Delsarte–Yudin bounds for 51 pure states on ℂP² with the frame potential (1 − r²)^(7/2)

N = 51 pure states of a system with 3 levels act as classical particles. Unit vectors x and y have the distance r = √(1 − |⟨x,y⟩|²). The energy E sums (1 − r²)^(7/2) over all 1275 pairs, and E₀ is its minimum. Particles may coincide.

Bounds are rounded outwards (lower ones down, upper ones up). Gaps and the slack on the trial come from the printed bounds, and shares of the slack are rounded so that they add up.

With t = |⟨x,y⟩|², a pair has f(t) = t^(7/2). The zonal polynomials of ℂP² are P₁ = (3t − 1)/2, P₂ = (10t² − 8t + 1)/3, P₃ = (35t³ − 45t² + 15t − 1)/4, P₄ = (126t⁴ − 224t³ + 126t² − 24t + 1)/5, P₅ = (462t⁵ − 1050t⁴ + 840t³ − 280t² + 35t − 1)/6, … By the addition theorem, each structure factor S_k = 1 + (2/51) Σ_pairs P_k(t) is a sum of squares. For h = Σ c_k P_k,
E = 1300.5 c₀ − 25.5 h(1) + Σ_pairs (f − h) + 25.5 Σ_(k≥1) c_k S_k,
so E₀ ≥ 1300.5 c₀ − 25.5 h(1) if h ≤ f and c₁, c₂, … ≥ 0. Numerically f = 0.0808 + 0.348 P₁ + 0.392 P₂ + 0.164 P₃ + 0.0168 P₄ − 0.00139 P₅ + 0.000287 P₆ − (8.57×10⁻⁵) P₇ + … The negative P₅ term rules out h = f.

Linear programs find h, and interval arithmetic proves h ≤ f. The dual optimum (uncertified) gives a particle w partners at each contact point t, and its first negative S_k shows the least degree worth trying next.
degree | t (w) with w ≥ 0.01 | f(t) | lower bound | next S_k ≤ −0.002 (k ≤ 20) | seconds
1 | 0.32 (50) | 0.019 | 23.6 | S₂ = −7.9 | 0.05
2 | 0 (15.9), 0.469 (34.1) | 0, 0.071 | 61.3 | S₃ = −5.1 | 0.05
3 | 0.136 (29.2), 0.578 (20.8) | 0.001, 0.147 | 78.785 | S₄ = −1.5 | 0.05
4 | 0.123 (27), 0.544 (22.6), 1 (0.42) | 0.001, 0.119, 1 | 79.4189 | – | 0.06

The best of 216 descents has, numerically, 51 inequivalent sites, with t from 0.006 to 0.771. Its S_k start 8×10⁻⁷, 3.2×10⁻⁶, 4.4×10⁻⁵, 0.0061, 2.4, 0.84, 0.93. Its verified energy gives 79.4189 ≤ E₀ ≤ 79.5145. Random positions average 103.03, so the correlation energy (the amount that the upper bound saves) is 23.52. Relative to the correlation energy, the gap is 238% at degree 1, 77% at 2, 3.1% at 3 and 0.41% at 4.

A short certificate is exactly
h = 0.080674 + 0.34801 P₁ + 0.39106 P₂ + 0.16383 P₃ + 0.01642 P₄,
with h ≤ f proved on 12 subintervals. It has h(1) = 0.999994 against f(1) = 1, so E₀ ≥ 79.4166. Its slack on the trial is 0.0979. From unrounded values, the S_k supply 2.8% of that, including S₄ (2.6%). The table shares out the rest, assigning the trial's pairs to the nearest local minimum of f − h.
t | P₁, P₂, P₃, P₄ | f | h | pairs | share of slack
0.122 | −0.317, 0.058, 0.056, −0.086 | 0.000634 | 0.000633 | 705 | 52.9%
0.544 | 0.316, −0.131, −0.131, 0.041 | 0.118740 | 0.118737 | 570 | 44.3%
1 | 1, 1, 1, 1 | 1.000000 | 0.999994 | 0 | 0%

The same h gives E₀ ≥ 0.040337N² − 0.499997N for every N.
N | lower | upper
49 | 72.3492 | 72.4379
50 | 75.8426 | 75.9365
51 | 79.4166 | 79.5145
52 | 83.071 | 83.175
53 | 86.806 | 86.916